Proving the ground-state spin of a triangular prism as a hopping varies

The six sites have one orbital each, and the nine bonds are 1–2–3, 4–5–6, 1–3, 1–4, 2–5, 3–6 and 4–6. The Hamiltonian is H = −t Σ hᵢⱼ + U Σ nᵢ↑nᵢ↓, where hᵢⱼ = Σσ (c†ᵢσ cⱼσ + h.c.) hops along a bond. Here t = 1 and U = 4, so energies are in units of t.

Let H(λ) be this Hamiltonian with the hopping on 1–4 multiplied by λ. E(S) is the finite model's lowest energy with six electrons and total spin S. Which spin is lowest at each point of 0.4 ≤ λ ≤ 1.6?

Lower bounds are rounded down, intervals where the spin is proved are rounded inwards, and those that contain a crossing outwards. Percentages come from the printed intervals.

Values on a grid prove nothing in between, but each E is a minimum of functions linear in λ, and so is concave. It therefore lies above the chord through any two lower bounds, between their points, and below the straight line ⟨H(λ)⟩ of any one trial state, whose slope is that state's hopping energy on the scaled bonds per unit λ. The lower bounds below come from verified Cholesky factorizations (the numbers of multiplets are 175 for S = 0 and 189 for S = 1; 0.3 s in all), and the lines from the lowest state at each point, rounded upwards.

λ | E(0) ≥ | line above E(0) | E(1) ≥ | line above E(1) | other spins ≥
0.4 | −3.6527 | −3.7175 + 0.1622λ | −3.5319 | −3.4135 − 0.2956λ | −2.2842
0.7 | −3.6394 | −3.5835 − 0.0797λ | −3.6390 | −3.3421 − 0.4239λ | −2.3159
0.702 | −3.6396 | −3.5823 − 0.0815λ | −3.6398 | −3.3414 − 0.4249λ | −2.3161
1 | −3.7266 | −2.9443 − 0.7821λ | −3.7899 | −3.2015 − 0.5882λ | −2.3522
1.12 | −3.8622 | −2.3701 − 1.3321λ | −3.8650 | −3.121 − 0.6641λ | −2.4746
1.15 | −3.9028 | −2.3248 − 1.3721λ | −3.8852 | −3.0986 − 0.6839λ | −2.5067
1.6 | −4.5759 | −2.0541 − 1.576λ | −4.2633 | −2.6646 − 0.999λ | −3.0532

The lines above E(0) from λ = 1.15 and 1.6 meet at λ ≈ 1.3276, at a height of −4.1464. The nearest rival chord, under E(1), is at −4.0344 there and clears both ends too, so S = 0 on that whole interval. Between λ = 1.6 and 1.15, the chord under E(1) minus the line −2.0541 − 1.576λ above E(0) goes from 0.3124 to −0.0187, which gives S = 0 from 1.6 down to 1.176. Between λ = 1.12 and 1.15, the chord under E(0) minus the line −3.121 − 0.6641λ above E(1) goes from 0.002592 to −0.018085, which gives S = 1 from 1.12 up to 1.1237. The points were chosen one at a time, each near the middle of a long stretch that was still open. Using every interval's chords and the lines from its two ends, they decide this much:

point added | proved | share of the range left open
0.4 and 1.6 | S = 0 on (0.4, 0.55) and (1.28, 1.6) | 61%
1 | S = 0 on (0.4, 0.6) and (1.21, 1.6); S = 1 on (0.87, 1.07) | 34%
0.7 | S = 0 on (0.4, 0.7) and (1.21, 1.6); S = 1 on (0.71, 1.07) | 13%
1.15 | S = 0 on (0.4, 0.7) and (1.127, 1.6); S = 1 on (0.705, 1.113) | 1.6%
1.12 | S = 0 on (0.4, 0.7006) and (1.1245, 1.6); S = 1 on (0.7043, 1.1237) | 0.38%
0.702 | S = 0 on (0.4, 0.701) and (1.1245, 1.6); S = 1 on (0.7018, 1.1237) | 0.13%

The singlet and the triplet cross somewhere in 0.7010 ≤ λ ≤ 0.7018. At λ = 0.702 their lines' slopes are −0.0815 and −0.4249, so raising λ favours the triplet. The triplet and the singlet cross somewhere in 1.1237 ≤ λ ≤ 1.1245. At λ = 1.12 their lines' slopes are −0.6641 and −1.3321, so raising λ favours the singlet.